A spin-3 Bose gas with collision energies 4, 0, 2, 5: bounds for all particle numbers

N bosons of spin f = 3 share one spatial mode, so each has 7 states. With n_F the number of pairs of total spin F = 0, 2, 4, 6,
H = 4 n₀ + 2 n₄ + 5 n₆.
Bound the ground-state energy E_N for every N, and the energy per pair e = lim 2E_N/N².

Bounds are rounded outwards (lower ones down, upper ones up). Gaps and percentages come from the printed numbers.

The energy per pair is linear in the fractions x_F of pairs with each F, and any condensate bounds it from above. In one Zeeman state the x_F are squared Clebsch–Gordan coefficients, and the energies are about 5 for |3⟩, 3.636 for |2⟩, 2.792 for |1⟩ and 3.203 for |0⟩. The lowest has x = (0, 2/7, 20/77, 5/11). Among all superpositions of two Zeeman states, the following have the two lowest interior minima. The state √p |3⟩ + √(1 − p) |−2⟩ has 5 p² + (40/11) (1 − p)² + (395/231) p(1 − p), which is 148991/59136 ≤ 2.5195 at p = 0.4015625. The state √p |3⟩ + √(1 − p) |−1⟩ has 5 p² + (215/77) (1 − p)² + (788/231) p(1 − p), which is at most 2.5228 at p = 0.248. Varying all 7 amplitudes gives e ≤ 2.5190, with x ≈ (<10⁻³, 0.292, 0.340, 0.368).

For k = 1, …, 6, the rank-k multipole's square, N + 2 Σ R_k(F) n_F with the 6j symbol R_k(F) = 7{3 3 F; 3 3 k}, isn't negative. So G_k = Σ R_k(F) x_F ≥ −1/(N − 1), which tends to 0. Minimizing over the x_F under such conditions bounds e from below. Start from e ≥ 0 at x₂ = 1, and each time impose the violated one that gains most.
1. G₁ = (−12 x₀ − 9 x₂ − 2 x₄ + 9 x₆)/12 is −0.75 there. Imposing G₁ ≥ 0 gives e ≥ 2.5000, at x₂ = 1/2 and x₆ = 1/2. In its place, G₄ (which was −0.50) would give 1.0102.
2. G₄ = (198 x₀ − 99 x₂ + 97 x₄ + 9 x₆)/198 is −5/22 there. Imposing G₄ ≥ 0 gives e ≥ 2.5162, at x₂ = 9/28, x₄ = 45/154 and x₆ = 17/44.
All 6 now hold. As Σ x_F = 1,
4 x₀ + 2 x₄ + 5 x₆ = 775/308 + (764/231) G₁ + (1/14) G₄ + (623/132) x₀,
so for every N, (775/308) N(N − 1) − (223/66) N ≤ 2E_N ≤ 2.5190 N(N − 1).

Unrounded, the best condensate has G₁ ≈ 2.6×10⁻⁶, G₂ ≈ 0.075, G₃ ≈ 0.17, G₄ ≈ 0.037, G₅ ≈ 0.21, G₆ ≈ 0.14. With its energy rounded up to 2.5190, the excess of 0.0028 over 2.5162 comes from the certificate's terms (multiplier times value in the unrounded state), led by (1/14)·0.0375 for G₄ (96%). The other 4% is rounding and smaller terms.

Any q of the bosons have at least the q-particle ground energy, so that energy per pair also bounds e. It can be taken for the plain H, or after subtracting the best multiples of the G_k.
q | levels | e ≥, plain | e ≥, with G_k | gap | time
2 | 4 | 0.0000 | 2.5162 | 0.48% | <1 ms
3 | 8 | 0.9523 | 2.5162 | 0.48% | 50 ms
4 | 18 | 1.4199 | 2.5162 | 0.48% | 70 ms
6 | 58 | 1.8535 | 2.5162 | 0.48% | 70 ms
8 | 151 | 2.0498 | 2.5162 | 0.48% | 0.1 s
12 | 676 | 2.2168 | 2.5162 | 0.48% | 0.9 s
Gaps are shares of 87/28 − 2.5190, the gain over the mean pair energy. So 2.5162 ≤ e ≤ 2.5190. With the energy capped at that upper bound, the linear program proves that the optimal condensate has x₀ ≤ 0.001 and a spin per boson, √(12 G₁), of at most 0.11.

At finite N, the bounds on E_N are:
N | ≥ (same certificate) | ≥ (linear program at this N) | ≤ (diagonalization) | ≤ (condensate)
8 | 56.9 | 56.9 | 57.4 | 70.6
9 | 75.3 | 75.3 | 76.1 | 90.7
12 | 145.7 | 145.7 | 146.4 | 166.3
16 | 274.9 | 274.9 | 275.7 | 302.3
24 | 653.9 | 653.9 | 655.4 | 695.3